Replacing the long-range repulsion in a 12-dot piece of the triangular lattice by a short-range lower bound

The dots, with one orbital each, lie on a triangular grid:

   1   2       3   4
 5   6   7   8       9
  10          11  12

The 16 nearest-neighbour bonds are 1–2, 3–4, 5–6–7–8, 11–12, 1–5, 1–6, 2–6, 2–7, 3–8, 4–9, 5–10, 6–10, 8–11 and 9–12. The Hamiltonian is H = −t Σ hᵢⱼ + U Σ nᵢ↑nᵢ↓ + Σ Vᵢⱼnᵢnⱼ, where hᵢⱼ = Σσ (c†ᵢσ cⱼσ + h.c.) hops along a bond. Here t = 1 and U = 12, so energies are in units of t. The last sum has each pair of dots once. At r spacings apart, Vᵢⱼ is 3/r rounded to 0.01.

E₀ is the lowest energy of this finite extended Hubbard model with four electrons. How much of the repulsion can a short-range model keep, while staying below it as an operator?

Bounds are rounded outwards (lower ones down, upper ones up), and the uniform repulsion W is rounded down. Errors come from the printed numbers.

Up to one-body terms the repulsion is ½Σᵢⱼ Vᵢⱼnᵢnⱼ, with Vᵢᵢ = U. Some of its rows are:
dot 1: 12.00, 3.00, 1.00, 0.75, 3.00, 3.00, 1.73, 1.13, 0.65, 1.73, 0.87, 0.69
dot 2: 3.00, 12.00, 1.50, 1.00, 1.73, 3.00, 3.00, 1.73, 0.83, 1.50, 1.13, 0.87
dot 3: 1.00, 1.50, 12.00, 3.00, 0.83, 1.13, 1.73, 3.00, 1.73, 0.87, 1.73, 1.50
dot 4: 0.75, 1.00, 3.00, 12.00, 0.65, 0.83, 1.13, 1.73, 3.00, 0.69, 1.50, 1.73
dot 5: 3.00, 1.73, 0.83, 0.65, 12.00, 3.00, 1.50, 1.00, 0.60, 3.00, 0.83, 0.65
dot 6: 3.00, 3.00, 1.13, 0.83, 3.00, 12.00, 3.00, 1.50, 0.75, 3.00, 1.13, 0.83

Put xᵢ = nᵢ − ρᵢ, with ρ = (0.38, 0.32, 0.28, 0.4, 0.42, 0.4, 0.17, 0.22, 0.37, 0.33, 0.31, 0.4) rounded from the density of H's numerical ground state and adjusted so that Σxᵢ = 0; all eigenvalues below are on such neutral vectors. If V − W is positive semidefinite on them, dropping ½x·(V − W)x can only lower the energy. This is Onsager's argument, and it leaves the repulsion W and a one-body potential. The simpler model's ground state, tried in the full H, also gives an upper bound. A uniform on-site W can be as large as V's least eigenvalue, 7.825, whose charge pattern is (0.16, −0.17, 0.35, −0.27, −0.03, −0.24, 0.40, −0.55, 0.24, 0.06, 0.32, −0.26). With W = 7.82, the dropped term's mean in H's numerical ground state is spread over V's eigenvectors as follows.

eigenvalue v | ⟨x²⟩ along it | ½(v − 7.82)⟨x²⟩
7.825 | 0.2796 | 0.001
8.122 | 0.3386 | 0.051
8.320 | 0.3497 | 0.087
8.513 | 0.3358 | 0.116
8.769 | 0.3584 | 0.170
8.974 | 0.2946 | 0.170
10.142 | 0.2240 | 0.260
11.042 | 0.1935 | 0.312
11.832 | 0.1399 | 0.281
12.639 | 0.1473 | 0.355
17.908 | 0.0177 | 0.089

A small semidefinite program then chooses, for each of three ranges, a W that is positive semidefinite on neutral vectors and makes that mean nearly least, and V − W ⪰ 0 is checked exactly after rounding. The longest-ranged W is not shown. The table has each entry where some W isn't 0.

dot or pair | V | W on-site | W up to one bond
1 | 12.00 | 7.47 | 9.86
2 | 12.00 | 8.48 | 9.81
3 | 12.00 | 8.29 | 9.91
4 | 12.00 | 7.76 | 10.27
5 | 12.00 | 8.49 | 10.23
6 | 12.00 | 8.29 | 10.40
7 | 12.00 | 7.74 | 9.38
8 | 12.00 | 6.62 | 9.15
9 | 12.00 | 8.22 | 9.72
10 | 12.00 | 8.53 | 10.40
11 | 12.00 | 8.67 | 10.08
12 | 12.00 | 7.62 | 10.14
1–2 | 3.00 | 0 | 1.05
1–5 | 3.00 | 0 | 1.09
1–6 | 3.00 | 0 | 1.29
2–6 | 3.00 | 0 | 1.27
2–7 | 3.00 | 0 | 1.08
3–4 | 3.00 | 0 | 1.40
3–8 | 3.00 | 0 | 0.92
4–9 | 3.00 | 0 | 1.17
5–6 | 3.00 | 0 | 1.46
5–10 | 3.00 | 0 | 1.46
6–7 | 3.00 | 0 | 1.17
6–10 | 3.00 | 0 | 1.52
7–8 | 3.00 | 0 | 0.76
8–11 | 3.00 | 0 | 1.05
9–12 | 3.00 | 0 | 1.12
11–12 | 3.00 | 0 | 1.39

Each interacting model's energy is certified by Cholesky factorization in every spin sector, in about 2.2 s. The best determinant found, which breaks spin symmetry with |n↑ − n↓| up to 0.57, gives −0.003, which is 1.020 above the last row's upper bound. Errors are measured from that bound, as shares of this correlation energy.

W | largest eigenvalue of V − W | dropped term's mean in H's state | Σ⟨nᵢ↑nᵢ↓⟩ in the simpler model | E₀ ≥ | E₀ ≤ | lower bound's error
none (Hartree) | 17.91 | 12.368 | 0.41 | −15.068 | 4.136 | 1377%
uniform on-site | 10.09 | 1.892 | 0.06 | −3.074 | −0.814 | 201%
on-site | 9.85 | 1.587 | 0.05 | −2.802 | −0.761 | 174%
up to one bond | 4.78 | 0.345 | 0.04 | −1.382 | −1.007 | 35%
up to two bonds | 0.71 | 0.124 | 0.04 | −1.149 | −1.021 | 12%
all of V | 0.00 | 0.000 | 0.04 | −1.024 | −1.023 | –

Cutting V off in the fluctuations x, while keeping the one-body potential, isn't safe. Taking U alone or U and the bonds' Vᵢⱼ as W leaves least eigenvalues of −4.18 and −3.83 in V − W, and gives energies of about 2.546 and −0.733, both above E₀.